Sharing the kinetic energy among the terms of the potential 2√r + r³ in four dimensions

In the continuum in four dimensions, H = −∇² + V(r) (ħ = 1, mass ½), with V(r) = 2√r + r³. Bound the lowest level E for ℓ = 0, ℓ = 2 and ℓ = 4 by splitting H into two one-term problems. Errors, in brackets, are relative to the kinetic energy.

Bounds are rounded outwards (lower ones down, upper ones up), and the scaled levels ε are rounded down. Errors come from the printed numbers.

Give each term a share x of T = −∇². The lowest level of a sum is at least the sum of the lowest levels, which by scaling are 2^(4/5) x^(1/5) ε for 2√r and x^(3/5) ε for r³. Each ε is the level for coefficients of unit size. It depends on λ, where the centrifugal term is (λ² − ¼)/r². Validated node counts bound ε from below. The best shares make ⟨T⟩ equal in the pieces' own ground states. Next, λ²/r² can have its own shares y, so that a piece's kinetic part is proportional to x(−d²/dr² − 1/(4r²)) + yλ²/r², and its own λ is λ√(y/x). The best y make the pieces agree on ⟨1/r²⟩ too. Moments are uncertified, as is a piece's slack, which is its energy in the true state minus its lowest level. Errors are measured from the middle of the true level's interval.

For ℓ = 0, λ = 1, and the true level has 6.847979 < E < 6.847980, ⟨T⟩ ≈ 3.09 and ⟨1/r²⟩ ≈ 1.51. With ε = 2.08626 and 4.78991, equal shares give 3.162 + 3.160, or E ≥ 6.32 (17%), and ⟨T⟩ ≈ 1.26 and 3.79. Shares 0.164 and 0.836 give 2.5302 + 4.3018, or E ≥ 6.832 (0.52%), with ⟨T⟩ ≈ 3.09 and 3.09, and ⟨1/r²⟩ ≈ 1.71 and 1.47. With both kinds of share:
term | x | y | own λ | ε | level | ⟨1/r²⟩ | share of slack
2√r | 0.12 | 0.208 | 1.3166 | 2.22543 | 2.53556 | 1.51 | 88%
r³ | 0.88 | 0.792 | 0.94868 | 4.64938 | 4.30611 | 1.52 | 12%
This sums to E ≥ 6.8416 (0.21%), so y removes 60% of the error. The radial function exp(−½(r/b)²) has ⟨H⟩ ≈ 2/b² + 2.26601√b + 3.32335b³. At b = 0.804 that is 3.09398 + 2.03184 + 1.72721, so E ≤ 6.8531 (0.17%). The radial function exp(−½(r/b)^2.1) has ⟨H⟩ ≈ 2.191347/b² + 2.219358√b + 2.88368405b³. At b = 0.842 that is 3.090914 + 2.036495 + 1.721409, so E ≤ 6.84882 (0.027%).

For ℓ = 2, λ = 3, and the true level has 13.140503 < E < 13.140504, ⟨T⟩ ≈ 6.67 and ⟨1/r²⟩ ≈ 0.545. With ε = 2.81186 and 10.6924, equal shares give 4.262 + 7.054, or E ≥ 11.31 (27%), and ⟨T⟩ ≈ 1.70 and 8.47. Shares 0.091 and 0.909 give 3.0313 + 10.0975, or E ≥ 13.128 (0.19%), with ⟨T⟩ ≈ 6.66 and 6.67, and ⟨1/r²⟩ ≈ 0.585 and 0.541. With both kinds of share:
term | x | y | own λ | ε | level | ⟨1/r²⟩
2√r | 0.057 | 0.104 | 4.0523 | 3.10084 | 3.04424 | 0.544
r³ | 0.943 | 0.896 | 2.9243 | 10.4562 | 10.09441 | 0.545
This sums to E ≥ 13.1386 (0.029%), so y removes 85% of the error. The radial function r² exp(−½(r/b)^2.2) has ⟨H⟩ ≈ 5.012251/b² + 2.61656√b + 6.19426b³. At b = 0.867 that is 6.667985 + 2.436353 + 4.036888, so E ≤ 13.14123 (0.011%).

For ℓ = 4, λ = 5, and the true level has 19.898062 < E < 19.898063, ⟨T⟩ ≈ 10.6 and ⟨1/r²⟩ ≈ 0.348. With ε = 3.33036 and 17.2122, equal shares give 5.05 + 11.36, or E ≥ 16.4 (33%), and ⟨T⟩ ≈ 2.02 and 13.6. Shares 0.0629 and 0.9371 give 3.33461 + 16.55419, or E ≥ 19.8888 (0.087%), with ⟨T⟩ ≈ 10.6 and 10.6, and ⟨1/r²⟩ ≈ 0.366 and 0.347. With both kinds of share:
term | x | y | own λ | ε | level | ⟨1/r²⟩
2√r | 0.037 | 0.0689 | 6.8231 | 3.7154 | 3.345568 | 0.348
r³ | 0.963 | 0.9311 | 4.9165 | 16.9303 | 16.551617 | 0.348
This sums to E ≥ 19.89718 (0.0083%), so y removes 90% of the error. The radial function r⁴ exp(−½(r/b)^2.2) has ⟨H⟩ ≈ 7.7683728/b² + 2.893174√b + 10.554136b³. At b = 0.856 that is 10.601871 + 2.676772 + 6.619786, so E ≤ 19.89843 (0.0035%).